A lower bound worked in full for nitrophosphaethyne (CNO₂P), (4e, 4o)

The model geometry is planar C2v, with these bond lengths in Å: C–P 1.56; C–N 1.37; each N–O 1.22. Angles: P–C–N 180°, O1–N–C 117°. H is the Coulomb Hamiltonian of 4 electrons in the 4 natural orbitals of a ¹A₁ CASSCF/cc-pVDZ solution, with 20 inner orbitals (11 a₁, 1 a₂, 2 b₁, 6 b₂) kept full.

Orbitals (C2v labels; main atomic weights):
1 (a₁): σ(C–N); N 2p 38%, C 2p 33%
2 (b₁): π(N–O); N 2p 53%, O 2p 45%
3 (b₁): π*(N–O); O 2p 48%, N 2p 44%
4 (a₁): σ*(C–N); C 2p 29%, C 2s 25%, N 2p 23%

With E_pq = Σ_σ a†_pσ a_qσ, and leaving out the constant energy of the nuclei and inner orbitals, H = Σ h_pq E_pq + ½ Σ (pq|rs)(E_pq E_rs − δ_qr E_ps). The integrals below, rounded to whole millihartrees (mEh), define this finite model, whose lower bounds say nothing about the continuum. Those not related to them by permutation symmetry are zero.
h₁₁ = −2711, h₂₂ = −2150, h₃₃ = −1729, h₄₄ = −1540, h₁₄ = −291, h₂₃ = −367
(11|11) = 792, (22|22) = 505, (33|33) = 598, (44|44) = 782, (11|22) = 462, (11|33) = 514, (11|44) = 759, (22|33) = 534, (22|44) = 464, (33|44) = 528
(12|12) = 26, (13|13) = 30, (14|14) = 193, (23|23) = 143, (24|24) = 15, (34|34) = 32
(11|14) = 89, (11|23) = 156, (12|13) = 26, (12|24) = 13, (12|34) = 25, (13|24) = 19, (13|34) = 29, (14|22) = 108, (14|23) = 80, (14|33) = 149, (14|44) = 95, (22|23) = 88, (23|33) = 126, (23|44) = 166, (24|34) = 19

Enclose its lowest singlet energy E by a trial state and a certificate short enough to check.

Energy bounds are rounded outwards (lower ones down, upper ones up), and floors on eigenvalues and the certificate's constant are rounded down. Gaps come from the printed energies.

The determinant Φ with occupations |2200⟩ has E₀ = 2h₁₁ + 2h₂₂ + (11|11) + (22|22) + 4(11|22) − 2(12|12) = −6629. These orthogonal functions have its spin:
E₃₂²Φ/2, with coupling to Φ (23|23) = 143, lies −2h₂₂ + 2h₃₃ − (22|22) + (33|33) − 4(11|22) + 4(11|33) + 2(12|12) − 2(13|13) = 1135 above it
E₄₁²Φ/2, with coupling to Φ (14|14) = 193, lies −2h₁₁ + 2h₄₄ − (11|11) + (44|44) − 4(11|22) + 4(22|44) + 2(12|12) − 2(24|24) = 2362 above it
E₃₂E₄₁Φ, with squared norm 4 and coupling to Φ −2(13|24) + 4(14|23) = 282
On Φ and these, H − E₀ has the lower triangle [0; 143, 1135; 193, 0, 2362; 282, 270, 270, 8178]. The coefficients 1, −0.12, −0.08, −0.03 give E ≤ −6629 − 40.059/1.0244 ≤ −6668.10. Full CI, which is numerically exact, gives E ≤ −6670.309, so the correlation energy E₀ − E is 41.309 mEh.

On 4 electrons, H is a sum over pairs of K = (h + h′)/3 + v, where h and h′ act on the pair's two electrons and v is their repulsion. A singlet has on average 3 singlet and 3 triplet pairs. Each costs at least K's lowest eigenvalue for its spin (the D condition). The normalized pair 11 has 2×(−2711)/3 + 792 = −1015.3, and 12 has (−2711 − 2150)/3 + 462 ± 26. Here are K's blocks, as rounded lower triangles, each with a floor on its eigenvalues that was proved by exact elimination.
Singlet 11, 14, 22, 23, 33, 44: [−1015.3; −11.3, −465.0; 26.0, 18.4, −928.3; 36.8, 44.0, −48.6, −616.0; 30.0, 41.0, 143.0, 5.2, −554.7; 193.0, −2.8, 15.0, 26.9, 32.0, −244.7] ≥ −1068.2
Singlet 12, 13, 24, 34: [−1132.3; 59.7, −936.0; 24.0, 105.0, −751.0; 99.0, 81.0, 62.7, −529.7] ≥ −1158.5
Triplet 12, 13, 24, 34: [−1184.3; 7.7, −996.0; 2.0, −55.0, −781.0; −61.0, −23.0, 24.7, −593.7] ≥ −1190.9
Triplet 14, 23: [−851.0; 6.0, −902.0] ≥ −902.7
So E ≥ −3×1158.5 − 3×1190.9 = −7048.2, a gap of 915% of the correlation energy.

Holes give the Q condition. The full shell has the Fock elements F₁₁ = −2711 + 792 + 2×462 − 26 + 2×514 − 30 + 2×759 − 193 = 1302, F₂₂ = −2150 + 505 + 2×462 − 26 + 2×534 − 143 + 2×464 − 15 = 1091, F₃₃ = −1729 + 598 + 2×514 − 30 + 2×534 − 143 + 2×528 − 32 = 1816, F₄₄ = −1540 + 782 + 2×759 − 193 + 2×464 − 15 + 2×528 − 32 = 2504, F₁₄ = 365 and F₂₃ = 446, and the energy tr(h + F) = −1417. Its 4 holes have −F for h and the same repulsion, and form 3 singlet and 3 triplet pairs.
Singlet 11, 14, 22, 23, 33, 44: [−76.0; −46.2, −316.7; 26.0, 18.4, −222.3; 36.8, 44.0, −85.8, −292.0; 30.0, 41.0, 143.0, −32.1, −612.7; 193.0, −37.7, 15.0, 26.9, 32.0, −887.3] ≥ −935.2
Singlet 12, 13, 24, 34: [−309.7; 33.3, −495.3; −0.7, 105.0, −719.3; 99.0, 56.3, 36.3, −880.0] ≥ −906.2
Triplet 12, 13, 24, 34: [−361.7; −18.7, −555.3; 26.7, −55.0, −749.3; −61.0, 1.7, −1.7, −944.0] ≥ −950.4
Triplet 14, 23: [−702.7; 6.0, −578.0] ≥ −703.0
So E ≥ −1417 − 3×935.2 − 3×950.4 = −7073.8, a gap of 977%.

Subtracting squares first does better. Let γ_pq = ⟨E_pq⟩ and Γ_pq,rs = Σ_στ ⟨a†_pσ a†_qτ a_sτ a_rσ⟩ = Γ_qp,sr = Γ_rs,pq in a real state, so that ⟨H⟩ = Σ h_pq γ_pq + ½ Σ (pr|qs) Γ_pq,rs. ‖B‖² is ⟨B†B⟩ summed over any spin components, P†_pq = a†_p↑a†_q↓ + a†_q↑a†_p↓ (one term if p = q), and σ_pq = a†_p σ a_q with Pauli's matrices.
s₁ = ‖P†₂₂ − 0.24P†₂₃ + 0.12P†₃₃‖² = 1.1296 − 1.0576γ₂₂ − 0.072γ₃₃ + 0.5376γ₂₃ + 0.5Γ₂₂,₂₂ + 0.0576Γ₂₃,₂₃ + 0.0576Γ₂₃,₃₂ + 0.0072Γ₃₃,₃₃ − 0.48Γ₂₂,₂₃ + 0.12Γ₂₂,₃₃ − 0.0576Γ₂₃,₃₃
s₂ = ‖E₁₄ + 0.08E₄₁ + 0.07E₃₂ + 0.02E₃₃‖² = 0.0064γ₁₁ + 0.0049γ₂₂ + 0.0004γ₃₃ + γ₄₄ + 0.0028γ₂₃ + 1.0064Γ₁₄,₄₁ + 0.0049Γ₂₃,₃₂ + 0.0004Γ₃₃,₃₃ + 0.16Γ₁₁,₄₄ + 0.14Γ₁₂,₄₃ + 0.0112Γ₁₃,₄₂ + 0.0432Γ₁₃,₄₃ + 0.0028Γ₂₃,₃₃
s₃ = ‖E₂₄ + 0.86E₁₃ + 0.27E₂₁ + 0.26E₁₂‖² = 0.0729γ₁₁ + 0.0676γ₂₂ + 0.7396γ₃₃ + γ₄₄ + 0.54γ₁₄ + 0.4472γ₂₃ + 0.1405Γ₁₂,₂₁ + 0.7396Γ₁₃,₃₁ + Γ₂₄,₄₂ + 0.1404Γ₁₁,₂₂ + 0.4644Γ₁₁,₂₃ + 0.54Γ₁₂,₂₄ + 0.4472Γ₁₂,₃₁ + 0.52Γ₁₄,₂₂ + 1.72Γ₁₄,₃₂
s₄ = ‖E₂₃ + 0.62E₁₄ + 0.16E₃₂ + 0.12E₄₁‖² = 0.0144γ₁₁ + 0.0256γ₂₂ + γ₃₃ + 0.3844γ₄₄ + 0.3988Γ₁₄,₄₁ + 1.0256Γ₂₃,₃₂ + 0.1488Γ₁₁,₄₄ + 0.4384Γ₁₂,₄₃ + 1.2784Γ₁₃,₄₂ + 0.32Γ₂₂,₃₃
s₅ = ‖E₂₄ − 0.93E₁₃ − 0.42E₁₂ − 0.33E₂₁‖² = 0.1089γ₁₁ + 0.1764γ₂₂ + 0.8649γ₃₃ + γ₄₄ − 0.66γ₁₄ + 0.7812γ₂₃ + 0.2853Γ₁₂,₂₁ + 0.8649Γ₁₃,₃₁ + Γ₂₄,₄₂ + 0.2772Γ₁₁,₂₂ + 0.6138Γ₁₁,₂₃ − 0.66Γ₁₂,₂₄ + 0.7812Γ₁₂,₃₁ − 0.84Γ₁₄,₂₂ − 1.86Γ₁₄,₃₂
s₆ = ‖σ₁₁ − 0.36σ₃₃ + 0.32σ₁₄‖² = 3γ₁₁ + 0.3888γ₃₃ + 0.3072γ₄₄ + 1.92γ₁₄ − 3Γ₁₁,₁₁ + 0.72Γ₁₃,₁₃ + 1.44Γ₁₃,₃₁ − 0.2048Γ₁₄,₁₄ − 0.1024Γ₁₄,₄₁ − 0.3888Γ₃₃,₃₃ − 1.92Γ₁₁,₁₄ + 0.4608Γ₁₃,₃₄ + 0.2304Γ₁₃,₄₃
s₇ = ‖P†₁₁ + 0.18P†₂₂ + 0.08P†₄₄ + 0.04P†₃₃‖² = 1.0404 − γ₁₁ − 0.0324γ₂₂ − 0.0016γ₃₃ − 0.0064γ₄₄ + 0.5Γ₁₁,₁₁ + 0.0162Γ₂₂,₂₂ + 0.0008Γ₃₃,₃₃ + 0.0032Γ₄₄,₄₄ + 0.18Γ₁₁,₂₂ + 0.04Γ₁₁,₃₃ + 0.08Γ₁₁,₄₄ + 0.0072Γ₂₂,₃₃ + 0.0144Γ₂₂,₄₄ + 0.0032Γ₃₃,₄₄
s₈ = ‖E₁₂ + 0.71E₄₃ − 0.54E₃₄ − 0.36E₂₁‖² = 0.1296γ₁₁ + γ₂₂ + 0.5041γ₃₃ + 0.2916γ₄₄ + 1.1296Γ₁₂,₂₁ + 0.7957Γ₃₄,₄₃ − 0.72Γ₁₁,₂₂ + 1.8088Γ₁₃,₂₄ − 1.5912Γ₁₄,₂₃ − 0.7668Γ₃₃,₄₄
s₉ = ‖σ₁₄ + 0.49σ₂₃ − 0.1σ₄₁ − 0.09σ₃₂‖² = 0.03γ₁₁ + 0.0243γ₂₂ + 0.7203γ₃₃ + 3γ₄₄ − 2.02Γ₁₄,₁₄ − 1.01Γ₁₄,₄₁ − 0.4964Γ₂₃,₂₃ − 0.2482Γ₂₃,₃₂ + 0.6Γ₁₁,₄₄ + 0.556Γ₁₂,₃₄ + 0.278Γ₁₂,₄₃ − 1.996Γ₁₃,₂₄ − 0.998Γ₁₃,₄₂ + 0.2646Γ₂₂,₃₃

In ⟨H⟩ − 264.1s₁ − 500.1s₂ − 71s₃ − 154s₄ − 22s₅ − 19.1s₆ − 365s₇ − 80s₈ − 56.9s₉, these coefficients change:
constant: −1.1296×264.1 − 1.0404×365 ≥ −678.08
γ₁₁: −2711 − 0.0064×500.1 − 0.0729×71 − 0.0144×154 − 0.1089×22 − 3×19.1 + 365 − 0.1296×80 − 0.03×56.9 ≈ −2428.36
γ₂₂: −2150 + 1.0576×264.1 − 0.0049×500.1 − 0.0676×71 − 0.0256×154 − 0.1764×22 + 0.0324×365 − 80 − 0.0243×56.9 ≈ −1955.32
γ₃₃: −1729 + 0.072×264.1 − 0.0004×500.1 − 0.7396×71 − 154 − 0.8649×22 − 0.3888×19.1 + 0.0016×365 − 0.5041×80 − 0.7203×56.9 ≈ −2023.88
γ₄₄: −1540 − 500.1 − 71 − 0.3844×154 − 22 − 0.3072×19.1 + 0.0064×365 − 0.2916×80 − 3×56.9 ≈ −2389.86
γ₁₄: −582 − 0.54×71 + 0.66×22 − 1.92×19.1 ≈ −642.49
γ₂₃: −734 − 0.5376×264.1 − 0.0028×500.1 − 0.4472×71 − 0.7812×22 ≈ −926.32
Γ₁₁,₁₁: 396 + 3×19.1 − 0.5×365 = 270.8
Γ₁₂,₂₁: 26 − 0.1405×71 − 0.2853×22 − 1.1296×80 ≈ −80.62
Γ₁₃,₁₃: 514 − 0.72×19.1 ≈ 500.25
Γ₁₃,₃₁: 30 − 0.7396×71 − 0.8649×22 − 1.44×19.1 ≈ −69.04
Γ₁₄,₁₄: 759 + 0.2048×19.1 + 2.02×56.9 ≈ 877.85
Γ₁₄,₄₁: 193 − 1.0064×500.1 − 0.3988×154 + 0.1024×19.1 + 1.01×56.9 ≈ −312.29
Γ₂₂,₂₂: 252.5 − 0.5×264.1 − 0.0162×365 ≈ 114.54
Γ₂₃,₂₃: 534 − 0.0576×264.1 + 0.4964×56.9 ≈ 547.03
Γ₂₃,₃₂: 143 − 0.0576×264.1 − 0.0049×500.1 − 1.0256×154 + 0.2482×56.9 ≈ −18.48
Γ₂₄,₄₂: 15 − 71 − 22 = −78
Γ₃₃,₃₃: 299 − 0.0072×264.1 − 0.0004×500.1 + 0.3888×19.1 − 0.0008×365 ≈ 304.03
Γ₃₄,₄₃: 32 − 0.7957×80 ≈ −31.66
Γ₄₄,₄₄: 391 − 0.0032×365 ≈ 389.83
Γ₁₁,₁₄: 178 + 1.92×19.1 ≈ 214.67
Γ₁₁,₂₂: 26 − 0.1404×71 − 0.2772×22 − 0.18×365 + 0.72×80 ≈ 1.83
Γ₁₁,₂₃: 52 − 0.4644×71 − 0.6138×22 ≈ 5.52
Γ₁₁,₃₃: 30 − 0.04×365 = 15.4
Γ₁₁,₄₄: 193 − 0.16×500.1 − 0.1488×154 − 0.08×365 − 0.6×56.9 ≈ 26.73
Γ₁₂,₂₄: 26 − 0.54×71 + 0.66×22 = 2.18
Γ₁₂,₃₁: 52 − 0.4472×71 − 0.7812×22 ≈ 3.06
Γ₁₂,₃₄: 38 − 0.556×56.9 ≈ 6.36
Γ₁₂,₄₃: 160 − 0.14×500.1 − 0.4384×154 − 0.278×56.9 ≈ 6.65
Γ₁₃,₂₄: 50 − 1.8088×80 + 1.996×56.9 ≈ 18.87
Γ₁₃,₃₄: 58 − 0.4608×19.1 ≈ 49.2
Γ₁₃,₄₂: 160 − 0.0112×500.1 − 1.2784×154 + 0.998×56.9 ≈ 14.31
Γ₁₃,₄₃: 298 − 0.0432×500.1 − 0.2304×19.1 ≈ 272
Γ₁₄,₂₂: 26 − 0.52×71 + 0.84×22 = 7.56
Γ₁₄,₂₃: 50 + 1.5912×80 ≈ 177.3
Γ₁₄,₃₂: 38 − 1.72×71 + 1.86×22 = −43.2
Γ₂₂,₂₃: 176 + 0.48×264.1 ≈ 302.77
Γ₂₂,₃₃: 143 − 0.12×264.1 − 0.32×154 − 0.0072×365 − 0.2646×56.9 ≈ 44.34
Γ₂₂,₄₄: 15 − 0.0144×365 ≈ 9.74
Γ₂₃,₃₃: 252 + 0.0576×264.1 − 0.0028×500.1 ≈ 265.81
Γ₃₃,₄₄: 32 − 0.0032×365 + 0.7668×80 ≈ 92.18
Sharing each, unrounded, among its equal moments gives new integrals, and a new K.
Singlet 11, 14, 22, 23, 33, 44: [−1077.31; 0.36, −1040.52; 1.83, 5.35, −1074.47; 3.91, 67.05, −4.25, −797.85; 15.40, 41.01, 44.34, −30.38, −741.19; 26.73, −17.09, 9.74, 26.87, 92.18, −813.57] ≥ −1080.32
Singlet 12, 13, 24, 34: [−1079.85; 3.14, −1052.88; 2.01, 16.59, −1062.39; 6.51, 53.51, 30.61, −974.90] ≥ −1080.39
Triplet 12, 13, 24, 34: [−918.61; 0.08, −914.79; 0.17, 2.28, −906.39; −0.15, −4.32, −7.39, −911.59] ≥ −918.62
Triplet 14, 23: [−415.93; 110.25, −760.88] ≥ −793.11
So E ≥ −678.08 − 3×1080.39 − 3×918.62 = −6675.11, a gap of 12%, and with the short trial state −6675.11 ≤ E ≤ −6668.10.

What each square buys, with the weights optimized afresh each time:
square | E ≥ with those up to it | E ≥ with all but it
s₁ | −6809.7 | −6813.7
s₂ | −6782.5 | −6707.2
s₃ | −6758.4 | −6710.3
s₄ | −6742.3 | −6715.1
s₅ | −6735.4 | −6687.7
s₆ | −6731.2 | −6729.7
s₇ | −6713.6 | −6731.2
s₈ | −6688.3 | −6713.6
s₉ | −6674.6 | −6688.3

A semidefinite program over all squares of aa, a†a† and a†a (DQG) certifies −6671.798 (a gap of 3.6%, in 0.04 s). Adding T1 and T2′, the sums of two squares of cubic operators whose three-electron terms cancel, gives −6670.327 (a gap of 0.044%, in 0.09 s).